Cutting a C₂₃H₁₇ radical with four hexagons into fragments: lower bounds in the Hubbard model

The molecule is C₂₃H₁₇, with the SMILES [CH2]c1ccc2c(ccc3cccc(C=Cc4ccccc4)c32)c1. Its 23 carbons, numbered in that order, have one π orbital each, and the 26 bonds are 1–2–…–21, 2–23, 5–22, 6–23, 9–22, 13–22 and 16–21. The Hamiltonian is H = −t Σ hᵢⱼ + U Σ nᵢ↑nᵢ↓, where hᵢⱼ = Σσ (c†ᵢσ cⱼσ + h.c.) hops along a bond. Here t = 1 and U = 12, so energies are in units of t.

We bound E₀, the lowest energy of this finite lattice model with 23 π electrons, using interacting pieces of at most six atoms.

Bounds are rounded outwards (lower ones down, upper ones up). Gaps and percentages come from the printed numbers.

From above, the best determinant found gives −4.292 and a matrix-product state of bond dimension 300 gives E₀ ≤ −5.629, with a hopping energy of −11.0. For a lower bound, put xᵢ = nᵢ − 1 and qᵢ = xᵢ²/2. Since Σxᵢ = 0, the on-site terms equal 12Σqᵢ. If H is cut into pieces, E₀ is at least the sum of their lowest eigenvalues, each taken over all electron numbers N and spins S (Anderson's bound).

Start with the bonds. Each term is shared equally among those of the 26 pieces that contain it. Like pieces share a row.

piece | how many | N, S | energy ≥
−h₁₂ + 12q₁ + 4q₂ | 1 | 2, 0 | −0.4722
−h₂₃ + 4q₂ + 6q₃ | 12 | 2, 0 | −0.7016
−h₃₄ + 6(q₃ + q₄) | 9 | 2, 0 | −0.6056
−h₅₆ + 4(q₅ + q₆) | 4 | 2, 0 | −0.8285

So E₀ ≥ −0.4722 − 12×0.7016 − 9×0.6056 − 4×0.8285 = −17.6558. The pieces' ground states disagree: ⟨q₂⟩ is 0.026 in {1, 2} but 0.055 in {2, 23} (the symmetry-averaged trial state has 0.024). Moving a little of a term to the piece where it contributes the higher energy raises the sum.

The next table tunes the shares, then adds a free-electron piece that spans the whole graph (its minimum is −Σ|one-electron levels|), and then lets overlapping pieces trade terms Sᵢ·Sⱼ, xᵢxⱼ and longer hops that cancel in the sum. A piece that lies inside a larger one is dropped. A linking piece is a bond that those rings miss, with its neighbours if that makes at most six.

pieces | how many | atoms in each | equal | tuned | free piece | trades | gap/hopping energy | seconds
bonds | 26 | 2 | −17.66 | −17.41 | −17.21 | −17.21 | 105% | 3.8
stars (an atom and its neighbours) | 22 | 3–4 | −9.55 | −7.00 | −7.00 | −6.91 | 12% | 12
connected triples | 36 | 3 | −10.61 | −8.35 | −8.35 | −8.30 | 24% | 24
hexagons with linking pieces | 8 | 4–6 | −8.03 | −6.93 | −6.93 | −6.84 | 11% | 32
connected sets of four | 56 | 4 | −10.02 | −6.67 | −6.67 | −6.43 | 7.3% | 120
bonds with all their neighbours | 25 | 4–6 | −8.89 | −6.34 | −6.34 | −6.17 | 4.9% | 82

For the bonds with all their neighbours, the three steps remove 78%, 0% and 5% of the equal shares' gap. The connected sets of four end above the hexagons with linking pieces, although the latter have up to six atoms.

Here is a whole certificate on the hexagons with linking pieces, with the shares from the column “tuned” rounded. A piece's slack is its mean in the trial state less its bound.

piece | copies | N, S | energy ≥ | slack
−h₁₂ − 0.6h₂₃ − 0.5h₂,₂₃ + 12q₁ + 12.2q₂ + 1.4q₃ − 0.1q₂₃ | 1 | 3, 1/2 or 5, 1/2 | −0.508 | 0.065
−0.4(h₂₃ + h₅₆) − 0.5h₂,₂₃ − (h₃₄ + h₄₅ + h₆,₂₃) − 0.2q₂ + 10.6q₃ + 12q₄ + 4q₅ + 6.3q₆ + 12.1q₂₃ | 1 | 6, 0 | −1.253 | 0.280
−0.6h₅₆ − (h₅,₂₂ + h₆₇ + h₇₈ + h₈₉) − 0.7h₉,₂₂ + 8q₅ + 5.7q₆ + 12(q₇ + q₈) + 6.4q₉ + 8.2q₂₂ | 1 | 6, 0 | −1.587 | 0.552
−(h₉,₁₀ + h₁₀,₁₁ + h₁₁,₁₂) − 0.3h₉,₂₂ − 0.5h₁₂,₁₃ − 0.1h₁₃,₂₂ + 5.6q₉ + 12(q₁₀ + q₁₁) + 11.6q₁₂ − 0.1q₁₃ + 1.3q₂₂ | 1 | 6, 0 | −1.045 | 0.154
−0.5h₁₂,₁₃ − h₁₃,₁₄ − 0.9h₁₃,₂₂ − 0.4h₁₄,₁₅ + 0.4q₁₂ + 12.1q₁₃ + 11.3q₁₄ − 0.2q₁₅ + 2.5q₂₂ | 1 | 4, 1 or 6, 1 | −0.778 | 0.206
−0.1h₁₄,₁₅ + 0.5q₁₄ + 0.9q₁₅ | 1 | 2, 0 | −0.054 | 0.025
−0.5(h₁₄,₁₅ + h₁₆,₁₇ + h₁₆,₂₁) − h₁₅,₁₆ + 0.2q₁₄ + 11.3q₁₅ + 12.3q₁₆ + 0.8(q₁₇ + q₂₁) | 1 | 5, 1/2 | −0.574 | 0.075
−0.5(h₁₆,₁₇ + h₁₆,₂₁) − (h₁₇,₁₈ + h₁₈,₁₉ + h₁₉,₂₀ + h₂₀,₂₁) − 0.3q₁₆ + 11.2(q₁₇ + q₂₁) + 12(q₁₈ + q₁₉ + q₂₀) | 1 | 6, 0 | −1.212 | 0.024

So E₀ ≥ −0.508 − 1.253 − 1.587 − 1.045 − 0.778 − 0.054 − 0.574 − 1.212 = −7.011. The slacks add up to 1.381, which is this certificate's gap up to rounding, and 40% of that lies in the piece on {5, 6, 7, 8, 9, 22}. The best entry in the table of all the cuts gives −6.17 ≤ E₀ ≤ −5.629.